A moment bootstrap for the symmetric periodic Anderson model on the square lattice at n = 2

Spin-½ electrons move on an infinite two-dimensional lattice. Each site i also has a second orbital, labelled i′. The bond vectors, in the lattice basis, are (1,0), (0,1). Each site has four bonds.

  H = −Σ_bonds t T_ij + Σ_sites [(U₂/2) q_i′² − v T_ii′],

with T_ij = Σ_σ (c†_iσ c_jσ + h.c.) and q_i = n_i − 1. Here t = 1, U₂ = 6 and v = 2. There are n = 2 electrons per site, and e is the ground-state energy per site. Which families of operators raise the lower bound on e most?

Bounds on e are rounded outwards (lower ones down, upper ones up). Gaps and percentages come from the rounded bounds.

For any operators O_a, the matrix ⟨O_a† O_b⟩ is positive semidefinite. The expectation values (moments) of a ground state averaged over the symmetries of H, particle–hole included, obey this. So the least energy of all symmetric moments that do, and that have the given density, is a lower bound, which a sum of squares certifies. Sites are named by position, so 10 is the site at (1,0). The equations of motion
  [c↑(11), H] = −[c↑(01) + c↑(10) + c↑(12) + c↑(21)] − 2 c↑(11′),
  [c↑(00′), H] = −2 c↑(00) + 6(n↓(00′) − ½) c↑(00′)
suggest which O to try.

Positive density matrices on single bonds, kept throughout, give e ≥ −4.7749. At that optimum the amplitudes g = ⟨c†_i↑ c_j↑⟩ around the unprimed orbital of a site, with j = i′ included, have Σg² = 4 × 0.4183² + 0.2354² ≈ 0.755, above Pauli's limit ⟨n↑⟩(1 − ⟨n↑⟩) = 0.500 × 0.500 ≈ 0.250. Operators are taken from windows: those of radius 0 and 1, counted in bonds, around the sites 00 01 hold 2 and 8 sites. Taking as O every c_i and c†_i in the largest window gives −3.7042. That optimum has Σg² = 4 × 0.161² + 0.373² ≈ 0.243. The orbital is empty, spin up, spin down or doubly occupied with probabilities 0.125, 0.375, 0.375 and 0.125, for which Cauchy–Schwarz allows 0.375(√0.125 + √0.125)² ≈ 0.188, so no state has these moments. Adding all on-site c†cc gives −3.3339.

Upper bounds come from trial states. Uncorrelated sites, filled at random so as to minimize just the on-site terms, have energy about −2.7720. A Hartree–Fock state in a doubled cell (local spins up to 0.25 per orbital, hardly any net spin) gives e ≤ −2.9921. Separate strips holding 4/5 of the bonds, in matrix-product states of bond dimension 120, give e ≤ −3.1696. A gap is the distance from a lower bound to −3.1696, relative to the energy −2.7720 + 3.1696 = 0.3976 gained over the uncorrelated sites.

Each round now tries every remaining family and keeps the best. One-site operators fill the window of radius 1, and the others that of radius 0, which has 1 bond. Here a pair i, j is a bond; b_iσ = (2n_i,−σ − 1)c_iσ; S is the spin. Adjoints and all spin components are included, and an index may be primed. A ground state also has ⟨[H, O]⟩ = 0, which is tried for number-conserving O of low degree whose equation needs no new moments. Each entry is the rise of the rounded lower bound, in percent of the distance 0.1643 from −3.3339 to the upper bound, and 0 stands for anything under 0.05.
family | new moments at first | round 1 | round 2 | round 3 | round 4 | round 5
{n_i, n_i², S_i S_i′, c†_i c_i′, S_i, c†_i c_j} | 136 | 0 | 0 | 0 | 0 | 0
{c_i c_i, c_i c_j} | 36 | 0 | 0 | 0 | 0 | 0
q_i c_j | 80 | 0.3 | 0.4 | 0.1 | 0.1 | 0.2
S_i c_j | 96 | 1.3 | kept | kept | kept | kept
c†_i c_j c_j | 80 | 0.4 | 0.5 | 0.2 | 0.2 | kept
S_i S_j | 0 | 0 | 0 | 0 | 0 | 0
q_i q_j | 0 | 0 | 0 | 0 | 0 | 0
{c†_i b_j, b†_i b_j} | 0 | 0 | 0 | 0 | 0 | 0
S_i b_j | 96 | 1.0 | 1.0 | kept | kept | kept
q_i b_j | 80 | 0.8 | 0.5 | 0.1 | 0.1 | 0.1
⟨[H, O]⟩ = 0 | 0 | 0.1 | 0.5 | 0.2 | kept | kept

In the ladder each row adds to those above it. The last columns are some uncertified means at one optimum. Sums and limits use their unrounded values.
added | moments | largest matrix | seconds for this solve alone | lower bound | gap | q_i′² | T_ii′ | T_ij | Σg² | its Cauchy–Schwarz limit
bonds only | 282 | 36 | 0.1 | −4.7749 | 404% | 0.151 | 0.941 | 1.673 | 0.755 | 0.250
c_i | 288 | 36 | 0.2 | −3.7042 | 134% | 0.190 | 1.492 | 0.645 | 0.243 | 0.188
on-site c†cc | 398 | 80 | 0.3 | −3.3339 | 41% | 0.267 | 1.515 | 0.552 | 0.220 | 0.242
S_i c_j | 494 | 88 | 0.5 | −3.3317 | 41% | 0.268 | 1.518 | 0.550 | 0.220 | 0.242
S_i b_j | 582 | 96 | 0.4 | −3.3301 | 40% | 0.269 | 1.519 | 0.550 | 0.220 | 0.242
⟨[H, O]⟩ = 0 | 582 | 96 | 0.5 | −3.3297 | 40% | 0.270 | 1.521 | 0.548 | 0.220 | 0.242
c†_i c_j c_j | 662 | 104 | 0.8 | −3.3293 | 40% | 0.270 | 1.522 | 0.548 | 0.220 | 0.242
q_i c_j | 742 | 112 | 0.6 | −3.3290 | 40% | 0.270 | 1.522 | 0.548 | 0.220 | 0.242
all the others at once | 1146 | 120 | 2 | −3.3289 | 40% | 0.270 | 1.523 | 0.547 | 0.220 | 0.242
A spin with four neighbours has Σ_j S_i·S_j ≥ −1.5. In the row 'bonds only', the unprimed orbital of a site holds a spin with probability 0.520, which allows −0.780, yet the sum is −1.087. The later rows respect this to 0.01 on that orbital.

From the bound −3.3290 after round 5, leaving out c_i costs 0.6455; on-site c†cc costs 0.1790; S_i c_j costs 0.0021; S_i b_j costs 0.0006; ⟨[H, O]⟩ = 0 costs 0.0005; c†_i c_j c_j costs 0.0005; q_i c_j costs 0.0003.

The gap 0.1593 of the best bound splits among the terms of H by the difference of their uncertified means:
term | coefficient per site | mean in the bound | in the best trial state | part of the gap
q_i′² | 3 | 0.2704 | 0.3001 | 0.089
T_ii′ | −2 | 1.5230 | 1.6751 | −0.304
T_ij | −2 | 0.5470 | 0.3598 | 0.374

Result: −3.3289 ≤ e ≤ −3.1696, a gap of 40%. The best mean-field energy found, −2.9921, is too high by 0.1775 to 0.3368.